Raising a lower bound a few operators at a time: 6 electrons in 5 orbitals of serine with its C5–O7 bond stretched to 1.75 Å

Serine (C₃H₇NO₃, SMILES OCC(N)C(=O)O, with its heavy atoms numbered from the left), with its C5–O7 bond stretched from 1.33 to 1.75 Å. Bond lengths in Å: C5–O6 1.20. We keep 6 electrons in 5 localized RHF/6-31G orbitals, and freeze the other 50. Filled in the mean field: 1 = π(C5–O6), 2 = σ(C5–O7), 3 = p(O7). Empty: 4 = π*(C5–O6), 5 = σ*(C5–O7).

Let a_p and b_p remove an up and a down electron from orbital p, and E_pq = a_p†a_q + b_p†b_q. Then H = Σ h_pq E_pq + ½ Σ (pq|rs) (E_pq E_rs − δ_qr E_ps) is defined by these rounded integrals, with h_pq = h_qp and (pq|rs) = (qp|rs) = (rs|pq). Any others are set to zero. That can drop small repulsion integrals, apart from their mean field, which we add to h. With that and the rounding, this H is only a model of the active space. Energies are in millihartree.
h11 = −2203, h22 = −3044, h33 = −2801, h44 = −1964, h55 = −2360, h12 = −2, h13 = −28, h14 = −103, h15 = −4, h25 = 243, h34 = 87
(11|11) = 593, (11|22) = 298, (11|33) = 223, (11|44) = 521, (11|55) = 390, (22|22) = 654, (22|33) = 576, (22|44) = 373, (22|55) = 563, (33|33) = 744, (33|44) = 273, (33|55) = 465, (44|44) = 560, (44|55) = 465, (55|55) = 583
(12|12) = 5, (13|13) = 2, (14|14) = 158, (15|15) = 10, (23|23) = 39, (24|24) = 14, (25|25) = 168, (34|34) = 17, (35|35) = 17, (45|45) = 25
(11|13) = −10, (11|14) = −102, (11|25) = 81, (11|34) = 35, (22|13) = 7, (22|14) = 69, (22|15) = 2, (22|25) = −80, (22|34) = −30, (33|13) = −3, (33|14) = 39, (33|25) = −170, (33|34) = −75, (44|13) = 3, (44|14) = 15, (44|25) = 103, (44|34) = 33, (55|13) = 7, (55|14) = 65, (55|15) = 2, (55|25) = 18, (55|34) = −6
(12|15) = 6, (12|23) = 5, (12|24) = 8, (12|45) = 10, (13|14) = 18, (13|25) = 7, (13|34) = 2, (14|15) = 2, (14|25) = 27, (14|34) = −2, (15|23) = 5, (15|24) = 9, (15|45) = 11, (23|24) = 4, (23|35) = −21, (23|45) = 11, (24|35) = 5, (24|45) = 17, (25|34) = 42

E₀ is the lowest energy of this finite-basis H for N↑ = 3 up and N↓ = 3 down electrons. Write u_p = a_p†a_p and d_p = b_p†b_p for the occupations. ⟨H⟩ is linear in the moments, the expectation values of normal-ordered products, which make up the reduced density matrices (RDMs). As H is real, we can take the state to be real, so that a product and its adjoint have the same moment. We also average every state over exchanging up and down, so that ⟨d1⟩ = ⟨u1⟩ and so on. Minimizing ⟨H⟩ over all values of the moments that meet a chosen set of necessary conditions is a semidefinite program, and gives a lower bound (the variational 2-RDM method, or bootstrap).

The N-representability conditions that we impose are:
- Sum rules: ⟨(N↑ − 3)X⟩ = ⟨(N↓ − 3)X⟩ = 0, where X is 1, a_p†a_q or b_p†b_q.
- Box bounds: a product of occupations has a moment between 0 and 1, and any other moment is within ±0.5.
- ⟨A†A⟩ ≥ 0 for each single operator A that is a product of one or two creators or annihilators.
- The square O†O has ⟨O†O⟩ ≥ 0 for every real combination O of the operators in a chosen basis, so that their moment matrix ⟨A†B⟩ is positive semidefinite. It has a block for each way of changing N↑ and N↓, up to exchanging them: a†a (with b†b and 1), a†b, aa, ba, a†a†, a†b†, a and a†. Complete blocks give the P (pair), Q (hole pair) and G (particle–hole) conditions.

This H is small enough to diagonalize, so we do that first. To make a trial state, we take the main kets of the exact lowest state, and optimize and round their amplitudes. This trial state, which we don't normalize, gives an upper bound. In its kets, pq creates the singlet pair a_p†b_q† + a_q†b_p†, and pp creates a_p†b_p†.
ψ = 500|11 22 33⟩ − 89|22 33 44⟩ − 65|11 33 55⟩ + 16|14 22 33⟩ − 14|11 25 34⟩ + 12|33 44 55⟩ + 10|11 22 34⟩ + 10|12 33 45⟩ + 7|11 25 33⟩ − 6|11 22 44⟩ − 6|11 22 55⟩ + 6|11 34 55⟩ − 6|13 22 44⟩ − 4|11 33 44⟩ + 2|11 23 45⟩ + 2|11 25 44⟩ + 2|13 25 44⟩
Its energy is U ≈ −9865.639, and its correlation energy, counted from its first ket, is 57. The orbitals hold 1.94, 1.96, 1.99, 0.07 and 0.04 electrons. By the gap we mean U minus the lower bound, and by a gain or loss a rise or fall of the lower bound. We also solve with complete blocks beforehand, and use that bound and E₀ to judge our progress and decide when to stop.

We start from 76 operators, and add 3 by a quick search that, after each solve, takes the candidate with the highest estimated gain per operator. That gives this basis:
Complete blocks: a†a, a†b
Block a†b†: a1†b1†, a4†b4†, a5†b5†
The bound is then −9871.52.

At each step we look for single operators or small groups that would rule out the current minimizer, and shortlist them, mainly by cheap estimates that use ψ. We try each candidate by solving again, and keep the one that raises the bound most per operator. Those that we show or work through are picked afterwards: the winner, and a sample that favours large gains and violations. Choices are made before rounding, and ties or very near ties are broken arbitrarily. Gains, losses and computed bounds follow from the rounded gaps, so a very small gain or loss shows as zero. Moments, matrix entries, weights and other diagnostics are each rounded from unrounded values, so they can disagree in the last digits, or show as zero when small. Numbers are computed in floating point unless they are called proved. Proved bounds are rounded outwards, and the windows between them come from the printed numbers, as do percentages. By the minimizer we mean the optimal moments, taken near their analytic centre if they aren't unique.

In tables, O combines the new operators, and perhaps some already in the basis, so that its square has a negative average at the minimizer.

Steps 1 to 5, showing only what we keep:
step | gap | add | O | ⟨O†O⟩ | in ψ | gain
1 | 5.88 | a2†b2† | a2†b2† + 0.7 a1†b1† + 0.2 a4†b4† + 0.2 a5†b5† | −0.031 | 0.010 | 0.65
2 | 5.23 | a3†b3† | a3†b3† + 0.9 a1†b1† + 0.2 a4†b4† | −0.019 | 0.0010 | 0.80
3 | 4.43 | a2†a3†, a4†a5† | a2†a3† − 0.04 a4†a5† | −0.0018 | 0.00031 | 0.50
4 | 3.93 | a2†b5†, a3†b4† | a3†b3† − 0.8 a2†b5† − 0.7 a3†b4† | −0.0066 | 0.0015 | 0.48
5 | 3.45 | a1†b4† | a1†b4† + 0.6 a2†b5† − 0.2 a1†b1† | −0.0034 | 0.0011 | 0.19

The dual solution is a certificate: it writes ⟨H⟩ as the bound plus nonnegative terms, such as weighted squares. A term's slack is its value in ψ, so the slacks add up to the gap and show where the bound, or ψ, falls short. In a tight certificate, an operator's square can therefore have a large weight only if the operator nearly annihilates ψ. A certificate's split into squares isn't unique, so squares that we quote in different places can come from different splits. If a square averages to −v at the minimizer, forcing it up to zero should raise the bound by about kv²/2, where k is its stiffness. A new operator often gains more than that, since it allows other squares too. One extra solve gives the stiffness of every square: 1/k = gᵀ(∇²Φ)⁻¹g, where g is the gradient of that average with respect to the independent moments, and Φ = −μ Σ log det is the interior-point solver's barrier, summed over the blocks and scalar inequalities, at the central path's point with μ = gap/200.

Step 6. The gap is 3.26. We try 25 candidates, and show 10.
The off-diagonal moments that lower the minimizer's energy most, relative to ψ, are ⟨d3a3†a4⟩ = 0.022 (0.017 in ψ; coefficient −300 in ⟨H⟩, counting every term with this moment), ⟨d1a1†a4⟩ = 0.0330 (0.0304 in ψ; coefficient −408 in ⟨H⟩) and ⟨a2†b3†b4a5⟩ = −0.036 (−0.030 in ψ; coefficient 168 in ⟨H⟩).
add | lowest eigenvector of the enlarged matrix | eigenvalue −v | eigenvector's square in ψ | k | kv²/2 | gain
b1a1, b2a2, b4a4, b5a5 | 0.8 b4a4 + 0.6 b5a5 + 0.2 b1a1 + 0.1 b2a2 | −0.011 | 0.0017 | 4700 | 0.28 | 0.43
a1†a2† | a2†a3† − 0.3 a1†a2† − 0.03 a4†a5† | −0.00045 | 0.00024 | 170000 | 0.02 | 0.06
a1†a4†, a2†a5† | 0.7 a2†a5† + 0.7 a1†a4† | −0.0021 | 0.00027 | 19000 | 0.04 | 0.07
a1†b3† | 0.7 a2†b2† − 0.5 a1†b3† + 0.4 a1†b1† + 0.1 a4†b4† + … | −0.00087 | 0.0012 | 24000 | 0.01 | 0.06
a2†b3† | 0.7 a2†b3† − 0.6 a1†b1† − 0.2 a1†b4† + 0.2 a3†b3† + … | −0.00028 | 0.00093 | 4200 | <0.01 | 0.00
a2†b3†, a3†b2†, a4†b5† | 0.9 a3†b2† − 0.3 a2†b3† − 0.05 a1†b4† − 0.04 a1†b1† + … | −0.0016 | 0.00023 | 88000 | 0.11 | 0.19
a2†b3†, a3†b2†, a5†b4† | 0.9 a2†b3† − 0.3 a3†b2† + 0.04 a3†b3† − 0.03 a1†b1† + … | −0.0016 | 0.00023 | 100000 | 0.13 | 0.19
a2†b3†, a5†b4† | a2†b3† − 0.09 a1†b1† + 0.06 a3†b3† − 0.05 a1†b4† + … | −0.0014 | 0.00023 | 66000 | 0.06 | 0.18
a3†b2† | 0.7 a3†b2† − 0.6 a1†b1† − 0.3 a1†b4† + 0.2 a3†b3† + … | −0.00030 | 0.00093 | 4100 | <0.01 | 0.00
a4†b1† | 0.8 a4†b1† − 0.4 a3†b4† + 0.3 a1†b4† − 0.2 a2†b5† + … | −0.00033 | 0.00020 | 92000 | 0.01 | 0.05
We keep b1a1, b2a2, b4a4 and b5a5. The new certificate has b2a2 in the square of b4a4 + 0.18 b1a1 + 0.17 b5a5 + 0.05 b2a2, with weight 140, and its cross terms with b2a2 supply 14 of the coefficient 28 of ⟨a2†b2†b4a4⟩ in ⟨H⟩.

Step 7. The gap is 2.827. We try 29 candidates, and show 7.
Slack in each block or other part of the certificate, leaving out any that rounds to zero: single operators 0.26, a†a 1.56, a†b 0.46, ba 0.17, a†a† 0.11, a†b† 0.27.
Terms with most slack, taking at most one from each block: the square of a3†a2 + b3†b2 + 0.67 a4†a5 + 0.67 b4†b5 + … with weight 78 has 0.40; the square of a2†b5 − 0.85 a5†b5 − 0.69 a2†b2 + 0.23 a1†b4 + … with weight 179 has 0.26.
(a) The minimizer has ⟨a1†b1†b2a2⟩ = 0.007 (0.001 in ψ; coefficient 10 in ⟨H⟩) and ⟨a1†b3†b4a4⟩ = 0.016 (0.011 in ψ; coefficient −8 in ⟨H⟩). For A = a1†b1†, B = a3†b1†, C = a4†b4† and D = a2†b2†,
⟨A†A⟩ = 1 − 2⟨u1⟩ + ⟨u1d1⟩ = 0.03125
⟨A†B⟩ = −⟨a1†a3⟩ + ⟨d1a1†a3⟩ = −0.00184, ⟨B†B⟩ = 1 − ⟨u1⟩ − ⟨u3⟩ + ⟨u1d3⟩ = 0.0022
⟨A†C⟩ = ⟨a1†b1†b4a4⟩ = −0.17248, ⟨B†C⟩ = ⟨a1†b3†b4a4⟩ = 0.0157, ⟨C†C⟩ = 1 − 2⟨u4⟩ + ⟨u4d4⟩ = 0.960
⟨A†D⟩ = ⟨a1†b1†b2a2⟩ = 0.0072, ⟨B†D⟩ = ⟨a1†b3†b2a2⟩ = −0.0008, ⟨C†D⟩ = ⟨a2†b2†b4a4⟩ = −0.0285, ⟨D†D⟩ = 1 − 2⟨u2⟩ + ⟨u2d2⟩ = 0.018
So O = A − 0.4B + 0.18C − 0.1D has ⟨O†O⟩ = −0.00047, against 0.00021 in ψ.
Adding a3†b1† would give the enlarged matrix the lowest eigenvalue −0.00050, whose eigenvector's square has stiffness 150000, which suggests a gain of 0.019. It gains 0.099.
(b) The minimizer has ⟨a1†b4†b5a5⟩ = −0.0064 (0.000 in ψ; coefficient 44 in ⟨H⟩), ⟨u1d4⟩ = 0.0032, ⟨u2d2⟩ = 0.98, ⟨u5d5⟩ = 0.0202, ⟨a1†b4†b2a2⟩ = 0.002 and ⟨a2†b2†b5a5⟩ = −0.128. For O = b4a1 + b5a5 + 0.1 b2a2,
⟨O†O⟩ = ⟨u1d4⟩ + ⟨u5d5⟩ + 0.01⟨u2d2⟩ + 2⟨a1†b4†b5a5⟩ + 0.2⟨a1†b4†b2a2⟩ + 0.2⟨a2†b2†b5a5⟩ = 0.0032 + 0.0202 + 0.0098 − 0.0128 + 0.0004 − 0.0256 = −0.0048, against 0.0054 in ψ.
Adding b4a1 would give eigenvalue −0.0030 and stiffness 12000, so we expect 0.054. It gains 0.054.
Gains from other candidates: b4a1 and b1a4 → 0.084; b1a4 → 0.054; a1†b3† → 0.093; a4†b1† → 0.071; a5†b2† → 0.029.
We keep a3†b1†, which puts a pair into π(C5–O6) and p(O7). Since a3†b1† puts an electron into the nearly full p(O7), it nearly annihilates ψ, and its square averages to only 0.0002 there. The new certificate has a3†b1† in the square of a1†b1† − 0.5 a1†b4† − 0.24 a3†b1† − 0.07 a2†b2† + …, with weight 355, and its cross terms with a3†b1† supply 12 of the coefficient 20 of ⟨a1†b3†b2a2⟩ in ⟨H⟩.

Step 8. The gap is 2.728. We try 37 candidates, and show 10.
The minimizer has ⟨a1†b4†b5a5⟩ = −0.0065 (0.000 in ψ; coefficient 44 in ⟨H⟩), ⟨u1d4⟩ = 0.0032, ⟨u2d2⟩ = 0.98, ⟨u5d5⟩ = 0.0202, ⟨a1†b4†b2a2⟩ = 0.002 and ⟨a2†b2†b5a5⟩ = −0.128. For O = b4a1 + b5a5 + 0.1 b2a2,
⟨O†O⟩ = ⟨u1d4⟩ + ⟨u5d5⟩ + 0.01⟨u2d2⟩ + 2⟨a1†b4†b5a5⟩ + 0.2⟨a1†b4†b2a2⟩ + 0.2⟨a2†b2†b5a5⟩ = 0.0032 + 0.0202 + 0.0098 − 0.0130 + 0.0004 − 0.0256 = −0.0050, against 0.0054 in ψ.
Adding b4a1 would give eigenvalue −0.0031 and stiffness 12000, so we expect 0.058. It gains 0.061.
Other candidates:
add | eigenvector | −v | in ψ | k | kv²/2 | gain
a4a1, a5a2 | 0.7 a5a2 + 0.7 a4a1 | −0.00042 | 0.0015 | 25000 | 0.002 | 0.002
b1a4 | 0.7 b1a4 + 0.7 b5a5 + 0.09 b2a2 + … | −0.0031 | 0.0020 | 12000 | 0.058 | 0.061
a1†a4†, a2†a5† | 0.7 a2†a5† + 0.7 a1†a4† + … | −0.0025 | 0.00027 | 26000 | 0.081 | 0.099
a2†a5†, a3†a4† | 0.7 a2†a5† + 0.7 a3†a4† − 0.05 a2†a3† + … | −0.00035 | 0.00023 | 53000 | 0.003 | 0.004
a2†b3† | 0.8 a1†b1† + 0.6 a2†b3† − 0.2 a3†b1† + 0.1 a4†b4† + … | −0.00029 | 0.00058 | 4700 | <0.001 | 0.000
a3†b2† | 0.7 a1†b1† + 0.6 a3†b2† − 0.3 a1†b4† − 0.2 a3†b1† + … | −0.00036 | 0.00052 | 4700 | <0.001 | 0.000
a3†b2†, a3†b5† | 0.7 a3†b2† + 0.5 a1†b1† − 0.4 a3†b5† − 0.2 a3†b1† + … | −0.00075 | 0.00037 | 5600 | 0.002 | 0.019
a3†b2†, a4†b5†, a5†b4† | 0.9 a3†b2† + 0.4 a1†b1† − 0.1 a3†b1† − 0.1 a1†b4† + … | −0.0015 | 0.00030 | 6000 | 0.007 | 0.079
a4†b1† | 0.8 a4†b1† + 0.5 a2†b5† + 0.2 a1†b4† + 0.1 a3†b1† + … | −0.0011 | 0.00094 | 29000 | 0.018 | 0.069
We keep a4†b1†, which puts a pair into π(C5–O6) and π*(C5–O6). Since a4†b1† puts an electron into the nearly full π(C5–O6), it nearly annihilates ψ, and its square averages to only 0.0013 there. The new certificate has a4†b1† in the square of a4†b1† − 0.54 a1†b1† + 0.4 a1†b4† − 0.29 a3†b4† + …, with weight 212, and its cross terms with a4†b1† supply −230 of the coefficient −408 of ⟨d1a1†a4⟩ in ⟨H⟩.

Step 9. The gap is 2.659. We try 36 candidates, and show 9.
The minimizer has ⟨a2†b2†b4a4⟩ = −0.0258 (−0.008 in ψ; coefficient 28 in ⟨H⟩), ⟨a1†b1†b4a4⟩ = −0.17230 (−0.1711 in ψ; coefficient 316 in ⟨H⟩), ⟨u1d1⟩ = 0.9638, ⟨u2d2⟩ = 0.98, ⟨u3d3⟩ = 0.99, ⟨u4d4⟩ = 0.03148, ⟨a1†b1†b2a2⟩ = 0.007, ⟨a1†b1†b3a3⟩ = 0.003, ⟨a2†b2†b3a3⟩ = 0.00 and ⟨a3†b3†b4a4⟩ = −0.0176. For O = b4a4 + 0.18 b1a1 + 0.03 b2a2 + 0.02 b3a3,
⟨O†O⟩ = ⟨u4d4⟩ + 0.0324⟨u1d1⟩ + 0.0009⟨u2d2⟩ + 0.0004⟨u3d3⟩ + 0.36⟨a1†b1†b4a4⟩ + 0.06⟨a2†b2†b4a4⟩ + 0.04⟨a3†b3†b4a4⟩ + 0.0108⟨a1†b1†b2a2⟩ + 0.0072⟨a1†b1†b3a3⟩ + 0.0012⟨a2†b2†b3a3⟩ = 0.06399 (diagonal) − 0.06418 (cross terms) = −0.00019, against 0.0011 in ψ.
Adding b3a3 would give eigenvalue −0.00038 and stiffness 510000, so we expect 0.037. It gains 0.053.
Other candidates:
add | eigenvector | −v | in ψ | k | kv²/2 | gain
b4a1 | 0.7 b4a1 + 0.7 b5a5 + 0.09 b2a2 − 0.05 b4a4 + … | −0.0030 | 0.0019 | 13000 | 0.059 | 0.064
b1a3 | b4a4 + 0.2 b1a1 + 0.1 b5a5 − 0.017 b1a3 + … | −0.00029 | 0.00091 | 1100000 | 0.046 | 0.054
b1a4 | 0.7 b1a4 + 0.7 b5a5 + 0.09 b2a2 − 0.05 b4a4 + … | −0.0030 | 0.0019 | 13000 | 0.059 | 0.064
a1†a2† | 0.9 a2†a3† − 0.3 a1†a2† − 0.03 a4†a5† | −0.00042 | 0.00023 | 220000 | 0.019 | 0.065
a2†a4† | a2†a3† − 0.09 a2†a4† − 0.03 a4†a5† | −0.00015 | 0.000047 | 1600000 | 0.018 | 0.045
a2†b3†, a3†b2†, a4†b5† | 0.9 a3†b2† − 0.4 a2†b3† + 0.2 a1†b1† − 0.06 a4†b1† + … | −0.0012 | 0.00027 | 29000 | 0.021 | 0.074
a3†b2† | 0.8 a1†b1† + 0.4 a3†b2† + 0.3 a2†b2† − 0.2 a4†b1† + … | −0.00012 | 0.00044 | 8700 | <0.001 | 0.001
a5†b2† | 0.7 a5†b2† − 0.7 a2†b5† + 0.1 a3†b4† − 0.04 a1†b4† + … | −0.00062 | 0.00048 | 110000 | 0.021 | 0.024
We keep a1†a2†, which puts a pair into π(C5–O6) and σ(C5–O7). The new certificate has a1†a2† in the square of a2†a3† − 0.1 a1†a2† − 0.03 a4†a5†, with weight 538, and its cross terms with a1†a2† supply −104 of the coefficient −112 of ⟨a1†a3⟩ in ⟨H⟩.

Step 10. The gap is 2.594. We try 34 candidates, and show 10.
(a) The minimizer has ⟨a1†b4†b5a5⟩ = −0.0061 (0.000 in ψ; coefficient 44 in ⟨H⟩), ⟨u1d4⟩ = 0.0032, ⟨u2d2⟩ = 0.98, ⟨u5d5⟩ = 0.0201, ⟨a1†b4†b2a2⟩ = 0.002 and ⟨a2†b2†b5a5⟩ = −0.128. For O = b4a1 + b5a5 + 0.1 b2a2,
⟨O†O⟩ = ⟨u1d4⟩ + ⟨u5d5⟩ + 0.01⟨u2d2⟩ + 2⟨a1†b4†b5a5⟩ + 0.2⟨a1†b4†b2a2⟩ + 0.2⟨a2†b2†b5a5⟩ = 0.0032 + 0.0201 + 0.0098 − 0.0122 + 0.0004 − 0.0256 = −0.0043, against 0.0054 in ψ.
Adding b4a1 would give eigenvalue −0.0028 and stiffness 14000, so we expect 0.055. It gains 0.070.
(b) For O = b1a4 + b5a5 + 0.1 b2a2,
⟨O†O⟩ = ⟨u1d4⟩ + ⟨u5d5⟩ + 0.01⟨u2d2⟩ + 2⟨a1†b4†b5a5⟩ + 0.2⟨a1†b4†b2a2⟩ + 0.2⟨a2†b2†b5a5⟩ = 0.0032 + 0.0201 + 0.0098 − 0.0122 + 0.0004 − 0.0256 = −0.0043, against 0.0054 in ψ.
Adding b1a4 would give eigenvalue −0.0028 and stiffness 14000, so we expect 0.055. It gains 0.070.
Gains from other candidates: b3a1 → 0.044; b4a1 and b1a4 → 0.109; b5a2 → 0.011; b2a5 → 0.011; a1†a3† and a2†a5† → 0.011; a1†a4† and a2†a5† → 0.096; a2†b3† and a5†b4† → 0.050; a5†b2† → 0.046.
We keep b4a1, which takes a pair from π(C5–O6) and π*(C5–O6).

Step 11. The gap is 2.524. We try 36 candidates, and show 13.
(a) For A = a3†b2† and B = a4†b5†,
⟨A†A⟩ = 1 − ⟨u2⟩ − ⟨u3⟩ + ⟨u2d3⟩ = 0.00083
⟨A†B⟩ = ⟨a2†b3†b4a5⟩ = −0.037, ⟨B†B⟩ = 1 − ⟨u4⟩ − ⟨u5⟩ + ⟨u4d5⟩ = 0.95
So O = A + 0.04B has ⟨O†O⟩ = −0.00061, against 0.00026 in ψ.
Adding a3†b2† and a4†b5† would give eigenvalue −0.00088 and stiffness 5100, so we expect 0.002. They gain 0.047, and separately they gain 0.001 and 0.005.
(b) The minimizer has ⟨a1†a4†a5a2⟩ = −0.0023 (−0.0002 in ψ; coefficient 4 in ⟨H⟩) and ⟨u5⟩ = 0.0229 (0.0196 in ψ). For A = a2†a5† and B = a1†a4†,
⟨A†A⟩ = 1 − ⟨u2⟩ − ⟨u5⟩ + ⟨u2u5⟩ = 0
⟨A†B⟩ = ⟨a1†a4†a5a2⟩ = −0.0023, ⟨B†B⟩ = 1 − ⟨u1⟩ − ⟨u4⟩ + ⟨u1u4⟩ = 0.0006
So O = A + 0.9B has ⟨O†O⟩ = −0.0037, against 0.00049 in ψ.
Adding a1†a4† and a2†a5† would give eigenvalue −0.0020 and stiffness 38000, so we expect 0.076. They gain 0.136, and separately they gain 0.000 and 0.001.
(c) The minimizer has ⟨a1†b4†b5a5⟩ = −0.00328 (0.0000 in ψ; coefficient 44 in ⟨H⟩), ⟨u1d4⟩ = 0.0034, ⟨u2d2⟩ = 0.976, ⟨u5d5⟩ = 0.02006, ⟨a1†b4†b2a2⟩ = 0.0013, ⟨a1†b4†b1a4⟩ = 0.0013 and ⟨a2†b2†b5a5⟩ = −0.1279. For O = b5a5 + 0.6 b4a1 + 0.6 b1a4 + 0.13 b2a2,
⟨O†O⟩ = ⟨u5d5⟩ + 0.72⟨u1d4⟩ + 0.0169⟨u2d2⟩ + 2.4⟨a1†b4†b5a5⟩ + 0.26⟨a2†b2†b5a5⟩ + 0.72⟨a1†b4†b1a4⟩ + 0.312⟨a1†b4†b2a2⟩ = 0.03900 (diagonal) − 0.03978 (cross terms) = −0.00078, against 0.0042 in ψ.
Adding b1a4 would give eigenvalue −0.0010 and stiffness 74000, so we expect 0.037. It gains 0.039.
Gains from other candidates: a3a1, a4a1 and a5a2 → 0.001; b3a1 → 0.044; b5a2 → 0.024; b3a3 → 0.052; a1†a3†, a1†a4† and a2†a5† → 0.153; a2†a4† → 0.047; a2†a5† and a3†a4† → 0.012; a3†a5† → 0.041; a3†b2† → 0.001; a5†b2† → 0.041.
We keep a1†a4† and a2†a5†. The new certificate has a2†a5† in the square of a2†a5† + 0.08 a1†a4† − 0.005 a1†a2† + …, with weight 564, and its cross terms with a2†a5† supply 6.1 of the coefficient 8 of ⟨u2a1†a5⟩ in ⟨H⟩.

Step 12. The gap is 2.388. We try 34 candidates, and show 7.
(a) The minimizer has ⟨u5⟩ = 0.0229 (0.0196 in ψ). For A = a2†b5† and B = a5†b2†,
⟨A†A⟩ = 1 − ⟨u2⟩ − ⟨u5⟩ + ⟨u2d5⟩ = 0.0017
⟨A†B⟩ = ⟨a2†b5†b2a5⟩ = 0.00236, ⟨B†B⟩ = 1 − ⟨u2⟩ − ⟨u5⟩ + ⟨u2d5⟩ = 0.0017
So O = A − B has ⟨O†O⟩ = −0.0013, against 0.00091 in ψ.
Adding a5†b2† would give eigenvalue −0.00075 and stiffness 50000, so we expect 0.014. It gains 0.026.
(b) The minimizer has ⟨a2†b2†b4a4⟩ = −0.0235 (−0.008 in ψ; coefficient 28 in ⟨H⟩), ⟨a3†b3†b4a4⟩ = −0.0176 (−0.011 in ψ; coefficient 34 in ⟨H⟩), ⟨u1d1⟩ = 0.9641, ⟨u2d2⟩ = 0.98, ⟨u3d3⟩ = 0.99, ⟨u4d4⟩ = 0.031153, ⟨a1†b1†b2a2⟩ = 0.006, ⟨a1†b1†b3a3⟩ = 0.003, ⟨a1†b1†b4a4⟩ = −0.17142 and ⟨a2†b2†b3a3⟩ = 0.00. For O = b4a4 + 0.18 b1a1 + 0.02 b2a2 + 0.02 b3a3,
⟨O†O⟩ = ⟨u4d4⟩ + 0.0324⟨u1d1⟩ + 0.0004⟨u2d2⟩ + 0.0004⟨u3d3⟩ + 0.36⟨a1†b1†b4a4⟩ + 0.04⟨a2†b2†b4a4⟩ + 0.04⟨a3†b3†b4a4⟩ + 0.0072⟨a1†b1†b2a2⟩ + 0.0072⟨a1†b1†b3a3⟩ + 0.0008⟨a2†b2†b3a3⟩ = 0.063178 (diagonal) − 0.063290 (cross terms) = −0.000112, against 0.00080 in ψ.
Adding b3a3 would give eigenvalue −0.00049 and stiffness 390000, so we expect 0.047. It gains 0.057.
Gains from other candidates: b1a3 → 0.036; b4a3 → 0.004; b1a4 → 0.037; a1†a3† → 0.017; a3†a4† → 0.035.
We keep b3a3, which takes a pair from p(O7).

Step 13. The gap is 2.331. We try 35 candidates, and show 6.
Off the diagonal, the energy is lowered most by ⟨d3a3†a4⟩ = 0.022 (0.017 in ψ; coefficient −300 in ⟨H⟩), ⟨a2†b3†b4a5⟩ = −0.038 (−0.030 in ψ; coefficient 168 in ⟨H⟩), ⟨d1a1†a4⟩ = 0.0326 (0.0304 in ψ; coefficient −408 in ⟨H⟩) and ⟨a1†b2†b5a4⟩ = −0.027 (−0.019 in ψ; coefficient 108 in ⟨H⟩).
Gains from some candidates: b3a1 → 0.045; b1a4 → 0.038; a1†a3† → 0.016; a3†a4† → 0.036; a2†b3†, a4†b5† and a5†b4† → 0.080; a5†b2† → 0.026.
A larger group can help where its members can't. So when progress is slow, we may also add many of a block's operators at once, and repeatedly drop those that the certificate needs least. Of the groups along the way that are small enough for one step (never over 14) and keep over 15% of the gain that the pruning starts with, we take the one that gains most per operator. Blocks that are hardly violated or lack fewer than four operators are left out. A dash means that the operators added gain too little to be worth pruning, or that pruning left no such group.
block | lowest eigenvalue if complete | missing operators | gain from all | group left by pruning | its gain | per operator
ba | −0.0017 | 19 | 0.138 | b3a1, b1a3 | 0.077 | 0.039
a†a† | −0.0017 | 5 | 0.171 | a1†a5†, a2†a4†, a3†a5† | 0.120 | 0.040
a†b† | −0.0016 | 15 | 0.396 | a2†b1†, a3†b2†, a3†b5†, a4†b5†, a5†b2† | 0.236 | 0.047
We keep a2†b1†, a3†b2†, a3†b5†, a4†b5† and a5†b2†.

Step 14. The gap is 2.095. We try 29 candidates.
Terms with most slack: the square of a3†a2 + b3†b2 + 0.72 a4†a5 + 0.72 b4†b5 + … with weight 81 has 0.5; the square of a2†a5† + 0.07 a1†a4† + … with weight 534 has 0.23; the square of b4a4 + 0.52 b5a5 + 0.26 b4a1 + 0.17 b1a1 + … with weight 88 has 0.13.
As a check, we then solve for each operator not yet in block ba, with these gains: b2a1 → 0.000; b3a1 → 0.034; b5a1 → 0.000; b1a2 → 0.000; b3a2 → 0.000; b4a2 → 0.000; b5a2 → 0.024; b1a3 → 0.024; b2a3 → 0.000; b4a3 → 0.004; b5a3 → 0.000; b1a4 → 0.032; b2a4 → 0.000; b3a4 → 0.003; b5a4 → 0.000; b1a5 → 0.000; b2a5 → 0.024; b3a5 → 0.000; b4a5 → 0.000.
And for each not yet in block a†a†: a1†a3† → 0.024; a1†a5† → 0.000; a2†a4† → 0.080; a3†a4† → 0.027; a3†a5† → 0.130.
And for each not yet in block a†b†: a1†b2† → 0.015; a1†b3† → 0.017; a1†b5† → 0.004; a2†b3† → 0.024; a2†b4† → 0.005; a4†b2† → 0.015; a4†b3† → 0.008; a5†b1† → 0.022; a5†b3† → 0.007; a5†b4† → 0.015.
The best of these is also the best of our candidates. We keep a3†a5†, which puts a pair into p(O7) and σ*(C5–O7).

With 24 operators added, the bound is −9867.604 and the gap is 1.965. We stop here, because little is left to gain in this way.

To judge what completing one block would gain, we can add up kv²/2 over the negative eigenvectors that it would have at the last minimizer:
block | lowest eigenvalue | Σ kv²/2 | gain
aa | 0.0016 | 0 | 0.000
ba | −0.0017 | 0.11 | 0.116
a†a† | −0.0014 | 0.072 | 0.130
a†b† | −0.0013 | 0.058 | 0.176
Completing every block, which gives all of P, Q and G, would leave a gap of 1.560. Adding the T1 and T2 conditions as well, ⟨O†O + OO†⟩ ≥ 0 for every cubic O, would leave 0.197.

A cheaper search takes the candidate with the highest score per operator at each step, without trying the others. Let −v be the lowest eigenvalue that the candidate's block would have at the minimizer, and s the average in ψ of that eigenvector's square. From the same start, each score picks up to 13 operators, and stops sooner if it finds no candidate that fits. These are its picks, and the gap after each:
By the violation v: a2†b2† → 5.23; a3†b3† → 4.43; b4a1, b2a2, b1a4 and b5a5 → 4.32; b1a1 and b4a4 → 3.96; a2†b5† → 3.78; a1†b4† → 3.38; a3†b1† → 3.24; a3†b4† → 3.06; a5†b2† → 3.03.
By the relative violation v/(v + s): a3†b3† → 5.44; a1†b4† → 5.35; a2†b2† → 4.30; a2†b5† → 4.14; a4†b3† → 3.84; a4†b1† → 3.78; a3†b4† → 3.76; a3†b1† → 3.69; a5†b2† → 3.67; a1†a4† and a2†a5† → 3.62; a3†a4† → 3.60; a2†b3† → 3.60.
By their product v²/(v + s): a2†b2† → 5.23; a3†b3† → 4.43; b4a1, b2a2, b1a4 and b5a5 → 4.32; b1a1 and b4a4 → 3.96; a2†b5† → 3.78; a1†b4† → 3.38; a3†b1† → 3.24; a3†b4† → 3.06; a5†b2† → 3.03.
By the estimate kv²/2, capped at gap × v/(v + s): a2†b2† → 5.23; a3†b3† → 4.43; a2†a3† and a4†a5† → 3.93; a2†b5† and a3†b4† → 3.45; b1a1, b2a2, b4a4 and b5a5 → 3.25; b4a1 → 3.14; a1†b4† → 2.773; b1a4 → 2.743.
The search above left 2.659 after 13 operators.

The sum-of-squares certificate for the conditions that we chose, rounded to rational numbers and verified in exact arithmetic, proves E₀ ≥ −9867.604. These are some of its main squares:
weight | operator | slack
390 | b2†b5 + 0.67 a2†a5 + 0.45 u4 − 1.07 + … | 0.22
327 | a1†b1† − 0.74 a4†b1† − 0.31 a1†b4† + 0.25 a3†b4† + … | 0.05
225 | a1†b4 − 0.28 a1†b1 − 0.19 a4†b1 + 0.14 a3†b1 + … | 0.06
217 | a2†a5 + 0.37 a3†a4 + 0.33 u1 − 0.64 + … | 0.09
125 | b4a4 + 0.23 b5a5 + 0.18 b1a1 + 0.05 b2a2 + … | 0.10
110 | b1†b4 + 0.47 a3†a4 − 0.24 u4 − 0.21 d1 + … | 0.08
To see why a1†b4 and a4†b1 go together, note that a1†b4|22 33 44⟩ = −a4†b1|11 22 33⟩. These kets have amplitudes −89 and 500 in ψ, so they cancel in a1†b4 − 0.18 a4†b1. Its square averages to 0.00065 in ψ, against 0.031 for a1†b4 alone.
Note that b4a4|22 33 44⟩ = b1a1|11 22 33⟩. These kets have amplitudes −89 and 500 in ψ, so they cancel in b4a4 + 0.18 b1a1. Its square averages to 0.00073 in ψ, against 0.031 for b4a4 alone.

With the trial state, we have proved −9867.604 ≤ E₀ ≤ −9865.638, a window of 1.966, or 3.4% of ψ's correlation energy. Our earlier diagonalization gave E₀ ≈ −9865.826, so the lower bound is off by 1.778 and the upper by 0.188.